Weighted clusters for the spin-1/2 XXZ model in a field on the kagome lattice with bonds across the hexagons, J = (1, 1), Δ = 3, h = 3

Spins 1/2 sit on the infinite kagome lattice with bonds across the hexagons. Its 2D cell has three sites (A1 to A3), and A2(0,1) is A2 shifted by (0,1) cells. Each cell's nine bonds form two symmetry classes:
class 1, J₁ = 1: A1–A2, A1–A2(0,1), A1–A3, A1–A3(−1,1), A2–A3, A2–A3(−1,0) (making a connected net)
class 2, J₂ = 1: A1–A1(1,0), A2–A2(1,−1), A3–A3(0,1) (diameters of the hexagons, making chains)
H = Σ J (SˣᵢSˣⱼ + SʸᵢSʸⱼ + Δ SᶻᵢSᶻⱼ) − h Σ Sᶻᵢ counts each bond once, with Δ = 3, h = 3 and ħ = 1. Bound the ground-state energy per site, e.

Bounds are rounded outwards (lower ones down, upper ones up). Unless stated otherwise, gaps and percentages come from the printed numbers.

Let t₁, t₂ be the means of ⟨SˣSˣ + SʸSʸ⟩ over each class, z₁, z₂ those of ⟨SᶻSᶻ⟩ over each class and m that of ⟨Sᶻ⟩ over the sites. Then e = 2t₁ + t₂ + 6z₁ + 3z₂ − 3m. Let each bond take the field 0.5 |J| from each end. One bond splits by its total Sᶻ, with levels −1.25, −0.25, 0.25, 1.25. Term by term, e ≥ −3 × 1.25 = −3.7500.

Any state bounds e from above. These repeat a unit along the given cell vectors, perhaps with commuting or disjoint gates on top, so that interval arithmetic can evaluate them on the infinite lattice.
optimized unit | repeated by | e ≤
twelve unentangled spins | (2,0) (0,2) | −1.2787
twelve spins with 36 commuting gates exp(−iθSᶻSᶻ), one a bond, in local axes | (2,0) (0,2) | −1.3732
one 12-site cluster | (2,−2) (1,1) | −1.3552
one 16-site and one 8-site cluster joined by six 4-site gates | (3,−2) (1,2) | −1.3793

For Anderson's cluster bound, spread one cell's total couplings, 6 for t₁, 3 for t₂, 18 for z₁, 9 for z₂ and −9 for m, over the matching terms in a cluster, to make an operator W. Averaged over its symmetry copies, ⟨W⟩ = 3e in the ground state, so e ≥ λ/3 for its lowest eigenvalue λ. The weights can be tuned, and other terms added with weights that cancel over equivalent places, since neither changes that average. These are six of 48 clusters tried with tuned weights, each the best trade-off of bound and simplicity in its size range, except V, picked as a weaker contrast:
I, a class-1 bond with one of its nine neighbours and two further sites: A1, A2, A3, A3(0,1), A3(0,−1)
II, A1 with its six neighbours: A1, A1(1,0), A1(−1,0), A2, A3, A2(0,1), A3(−1,1)
III, A1 with its six neighbours and two further sites: A1, A1(1,0), A1(−1,0), A1(2,0), A1(−2,0), A2, A3, A2(0,1), A3(−1,1)
IV, A1 with its six neighbours and four further sites: A1, A1(1,0), A1(−1,0), A2, A3, A2(0,1), A3(−1,1), A2(1,0), A3(−1,0), A3(0,1), A2(−1,1)
V, a square with eight of its twelve neighbours: A1, A3, A3(0,1), A1(1,0), A2(1,0), A2(0,1), A2, A2(1,1), A1(0,1), A3(1,0), A1(1,−1), A3(−1,1)
VI, a class-2 bond with its ten neighbours and two further sites: A1, A1(1,0), A2(0,1), A2(1,0), A3, A3(0,1), A2, A2(1,1), A3(−1,1), A3(1,0), A1(−1,0), A2(−1,1), A1(2,0), A2(2,0)

The table has certified lower bounds on e, with the number of free weights in brackets. The gap is from a row's best bound to the best trial state's energy, relative to that energy's magnitude, 1.3793.
cluster | sites | bonds by class | equal weights | tuned weights | added pair terms | added three-site terms | gap | seconds
I | 5 | 3+2 | −2.3049 | −1.6887 (4) | none free | −1.6887 (5) | 22% | 0.2
II | 7 | 6+2 | −2.4060 | −1.5631 (4) | −1.5631 (6) | −1.5508 (8) | 12% | 0.7
III | 9 | 6+4 | −1.8980 | −1.5573 (7) | −1.5536 (11) | −1.5392 (21) | 12% | 2
IV | 11 | 14+6 | −2.0827 | −1.5504 (11) | −1.5349 (21) | −1.5090 (83) | 9.4% | 19
V | 12 | 18+3 | −2.2038 | −1.6448 (3) | −1.6436 (5) | −1.6408 (14) | 19% | 4
VI | 14 | 18+7 | −1.9516 | −1.5287 (30) | −1.5114 (72) | not run | 9.6% | 49
On IV, tuned weights close 76% of the gap from −2.0827, added pair terms 2.2% and added three-site terms 3.7%. The 11 sites of IV beat the 12 of V by 0.1318.

Number the sites of IV from 1 to 11. Each row's terms share its weight evenly.
for | terms | equal weight | mean in a ground state of that W | tuned weight
t₁ | 1–4, 1–5, 1–6, 1–7 | 12/7 | −0.057 | 4.83
t₁ | 2–8, 2–10, 3–9, 3–11 | 12/7 | −0.089 | 0.24
t₁ | 4–5, 6–7 | 6/7 | −0.001 | 0.81
t₁ | 4–9, 5–8, 6–10, 7–11 | 12/7 | −0.113 | 0.12
t₂ | 1–2, 1–3 | 1 | −0.067 | 2.77
t₂ | 4–11, 5–10, 6–8, 7–9 | 2 | −0.143 | 0.23
z₁ | 1–4, 1–5, 1–6, 1–7 | 36/7 | −0.221 | 13.15
z₁ | 2–8, 2–10, 3–9, 3–11 | 36/7 | −0.227 | −0.19
z₁ | 4–5, 6–7 | 18/7 | 0.205 | 5.03
z₁ | 4–9, 5–8, 6–10, 7–11 | 36/7 | −0.227 | 0.01
z₂ | 1–2, 1–3 | 3 | −0.232 | 6.78
z₂ | 4–11, 5–10, 6–8, 7–9 | 6 | −0.234 | 2.22
m | 1 | −9/11 | −0.469 | −3.65
m | 2, 3 | −18/11 | 0.474 | −2.41
m | 4, 5, 6, 7 | −36/11 | 0.453 | −2.02
m | 8, 9, 10, 11 | −36/11 | −0.448 | −0.92
Equal weights let m be −0.469 on site 1 but 0.474 on the equivalent site 2. Tuning gives these two terms the weights −3.7 and −1.2, and both means become 0.087 in a mixture of the tuned W's lowest states. For total Sᶻ = −3/2, −1/2, 1/2, 3/2, 5/2, W's lowest levels are −4.2160, −4.6240, −4.6524, −4.6518, −4.6459, and no other sector goes below the least of them. With these rounded weights, interval Cholesky factorization proves W ≥ −4.6524, so e ≥ −1.5508. The table's −1.5504 comes from a separate certificate, with the weights tuned to seven decimals.

That optimum still tells apart operators that the lattice makes equivalent. Added terms equalize the sets (a), (b) and (c) in turn, each the best of up to four tried, using five of the ten further free weights.
set | added terms | mean just before its turn | weight
(a) | SˣSˣ + SʸSʸ on 2–4, 2–7, 3–5, 3–6 | 0.048 | 0.57
(a) | SˣSˣ + SʸSʸ on 4–10, 5–11, 6–9, 7–8 | −0.020 | −0.57
(b) | SˣSˣ + SʸSʸ on 1–8, 1–9, 1–10, 1–11 | 0.043 | −0.75
(b) | SˣSˣ + SʸSʸ on 2–5, 2–6, 3–4, 3–7 | 0.062 | 0.33
(b) | SˣSˣ + SʸSʸ on 4–7, 5–6 | 0.069 | 0.28
(b) | SˣSˣ + SʸSʸ on 8–10, 9–11 | 0.102 | 0.14
(c) | Sᶻ₂Sᶻ₄, Sᶻ₂Sᶻ₇, Sᶻ₃Sᶻ₅, Sᶻ₃Sᶻ₆ | 0.071 | 0.24
(c) | Sᶻ₄Sᶻ₁₀, Sᶻ₆Sᶻ₉, Sᶻ₇Sᶻ₈, Sᶻ₅Sᶻ₁₁ | 0.043 | −0.24
The 16 earlier weights are now 4.83, 0.19, 0.5, 0.48, 2.78, 0.22, 13.02, 0.07, 4.95, −0.04, 6.59, 2.41, −3.48, −2.27, −2.14, −1.11. With this rounding, W ≥ −4.6243, so e ≥ −1.5415, a gain of 0.0093. With unrounded weights, the three steps bring 48%, 40% and 12% of the gain. The table's −1.5349 comes from a separate certificate, with all 21 free weights tuned to seven decimals.

The best lower bound is the table's entry for IV with added three-site terms, whose certificate isn't printed. So −1.5090 ≤ e ≤ −1.3793, which is 0.1006 to 0.2303 below the unentangled state's −1.2787. Diagonalizing 15 sites with periods (2,−3) (1,1) gives an uncertified −1.3756, which the upper bound rules out for the infinite lattice.
uncertified mean | optimum of cluster IV | best trial state | difference × coefficient in e
t₁ | −0.0842 | −0.0626 | 0.0432
t₂ | −0.1797 | −0.0681 | 0.1116
z₁ | −0.0773 | −0.0787 | −0.0084
z₂ | −0.1616 | −0.1493 | 0.0369
m | 0.0707 | 0.0886 | −0.0537
The last column adds up to 0.1296, which differs from cluster IV's gap of 0.1297 owing to rounding.

Retuning cluster IV, without added terms, at other values of h gives these bounds, beside some of its uncertified means:
h | e ≥ | m
0 | −1.4365 | 0.00
1 | −1.4478 | 0.02
2 | −1.4828 | 0.05
4 | −1.6566 | 0.12
5 | −1.7942 | 0.15
7 | −2.1267 | 0.18
Used as a trial state at another h, the original ground state has energy e + (−m)(h − 3), which can't be below that row's bound. Since e ≤ −1.3793, h = 7 gives m ≤ (−2.1267 + 1.3793)/(−4) ≤ 0.187 and h = 0 gives m ≥ (−1.4365 + 1.3793)/3 ≥ −0.020.